The hyperfine ground state of a manganese ion with 55 nuclei

A spin 3/2, S₁, has H = Σ A S₁·I (model values, MHz) with 1 × ⁵⁵Mn (I = 5/2, A = 60), 12 × ¹⁹F (I = 1/2, A = 40), 12 × ¹⁹F (I = 1/2, A = 30), 12 × ¹⁹F (I = 1/2, A = 15), 12 × ¹⁹F (I = 1/2, A = 6) and 6 × ¹H (I = 1/2, A = 2). Bound the lowest energy E₀.

Bounds are rounded outwards (lower ones down, upper ones up), term by term in the sums for δ. Errors come from the printed bounds.

E₀ is at least the sum of the minima of H's parts, and for spins a ≤ b a dot product lies between −a(b+1) and ab. Nucleus by nucleus, E₀ ≥ −60×(3/2)×(5/2 + 1) − 12×40×(1/2)×(3/2 + 1) − 12×30×(1/2)×(3/2 + 1) − 12×15×(1/2)×(3/2 + 1) − 12×6×(1/2)×(3/2 + 1) − 6×2×(1/2)×(3/2 + 1) = −1695.

Call the groups' total spins S₂ to S₇. A star of bonds has no sign problem, so by Perron–Frobenius the ground state has each at its largest size, K = 5/2 for S₂, 12×1/2 = 6 for S₃, 12×1/2 = 6 for S₄, 12×1/2 = 6 for S₅, 12×1/2 = 6 for S₆ and 6×1/2 = 3 for S₇. Lieb–Mattis gives its total spin, S = |5/2 + 6 + 6 + 6 + 6 + 3 − 3/2| = 28. The collinear state gives E₀ ≤ −(3/2)×(60×5/2 + 40×6 + 30×6 + 15×6 + 6×6 + 2×3) = −1053, and group by group E₀ ≥ −60×(3/2)×(5/2 + 1) − 40×(3/2)×(6 + 1) − 30×(3/2)×(6 + 1) − 15×(3/2)×(6 + 1) − 6×(3/2)×(6 + 1) − 2×(3/2)×(3 + 1) = −1282.5.

Slice the couplings into nested layers, each with one coupling to a sum of spins S(…):
  20 S₁·S₂ ≥ −20×(3/2)×(5/2 + 1) = −105
  10 S₁·S(2,3) ≥ −10×(3/2)×(17/2 + 1) = −142.5
  15 S₁·S(2,3,4) ≥ −15×(3/2)×(29/2 + 1) = −348.75
  9 S₁·S(2,3,4,5) ≥ −9×(3/2)×(41/2 + 1) = −290.25
  4 S₁·S(2…6) ≥ −4×(3/2)×(53/2 + 1) = −165
  2 S₁·S(2…7) ≥ −2×(3/2)×(59/2 + 1) = −91.5
So E₀ ≥ −1143.

Split S₁ into 3 spins 1/2, and minimize each alone. For spin 1/2 and A > 0 the ground state has every group up and the central spin down, mixed with single flip-flops. Its energy is −ΣAK/2 − δ, where the secular equation reads δ = Σ A²K/(2ΣAK + 2δ − A). Here 2ΣAK = 1404 and A²K = 60²×5/2 = 9000, 40²×6 = 9600, 30²×6 = 5400, 15²×6 = 1350, 6²×6 = 216, 2²×3 = 12. The right side falls with δ, so upper and lower bounds alternate, starting from half the largest A:
  δ ≤ 30 gives δ ≥ 9000/1404 + 9600/1424 + 5400/1434 + 1350/1449 + 216/1458 + 12/1462 ≥ 6.41 + 6.74 + 3.76 + 0.93 + 0.14 + 0.008 = 17.988
  δ ≥ 17.988 gives δ ≤ 9000/1379.976 + 9600/1399.976 + 5400/1409.976 + 1350/1424.976 + 216/1433.976 + 12/1437.976 ≤ 6.53 + 6.86 + 3.83 + 0.95 + 0.16 + 0.009 = 18.339
  δ ≤ 18.339 gives δ ≥ 9000/1380.678 + 9600/1400.678 + 5400/1410.678 + 1350/1425.678 + 216/1434.678 + 12/1438.678 ≥ 6.518 + 6.853 + 3.827 + 0.946 + 0.15 + 0.008 = 18.302
  δ ≥ 18.302 gives δ ≤ 9000/1380.604 + 9600/1400.604 + 5400/1410.604 + 1350/1425.604 + 216/1434.604 + 12/1438.604 ≤ 6.519 + 6.855 + 3.829 + 0.947 + 0.151 + 0.009 = 18.31
So E₀ ≥ −3×(1404/4 + 18.31) = −1107.93.

From above, couple spins of sizes a and b to c (a ⊗ b → c), step by step. In a coupled state Sᵢ acts as gᵢS(X) (projection theorem), with g = 1 at first. Joining X to Y adds the energy G times the product S(X)·S(Y), where G = Σ A gᵢgⱼ over the bonds between them:
  Align S(2,3,4,5) to 41/2: g = 5/41 for spin 5/2 and 12/41 for spin 6.
  Align S(6,7) to 9: g = 1/3 for spin 3 and 2/3 for spin 6.
  S₁ with S(2,3,4,5), 3/2 ⊗ 41/2 → 19: product (380 − 3.75 − 440.75)/2 = −32.25, G = 60×(5/41) + 40×(12/41) + 30×(12/41) + 15×(12/41) = 1320/41, energy −42570/41; g scales by (3.75 − 32.25)/380 = −3/40 and 43/40.
  S(1…5) with S(6,7), 19 ⊗ 9 → 28: product (812 − 380 − 90)/2 = 171, G = 6×(−3/40)×(2/3) + 2×(−3/40)×(1/3) = −0.35, energy −59.85.
So E₀ ≤ −42570/41 − 59.85 < −1098.1, with S = 28.

Diagonalizing 84 states certifies −1107.36 ≤ E₀ ≤ −1107.35 MHz. Measured from the upper end, and relative to the 54.35 that it gains below the collinear state, the errors are 1081% for nuclei, 322% for groups, 66% for layers, 1.1% for δ and 17% for the coupled state. At total Sᶻ = 28, ⟨Sᶻ⟩ ≈ −1.421 for S₁, 2.473 for S₂, 5.970 for S₃, 5.983 for S₄, 5.996 for S₅, 5.999 for S₆ and 3.000 for S₇.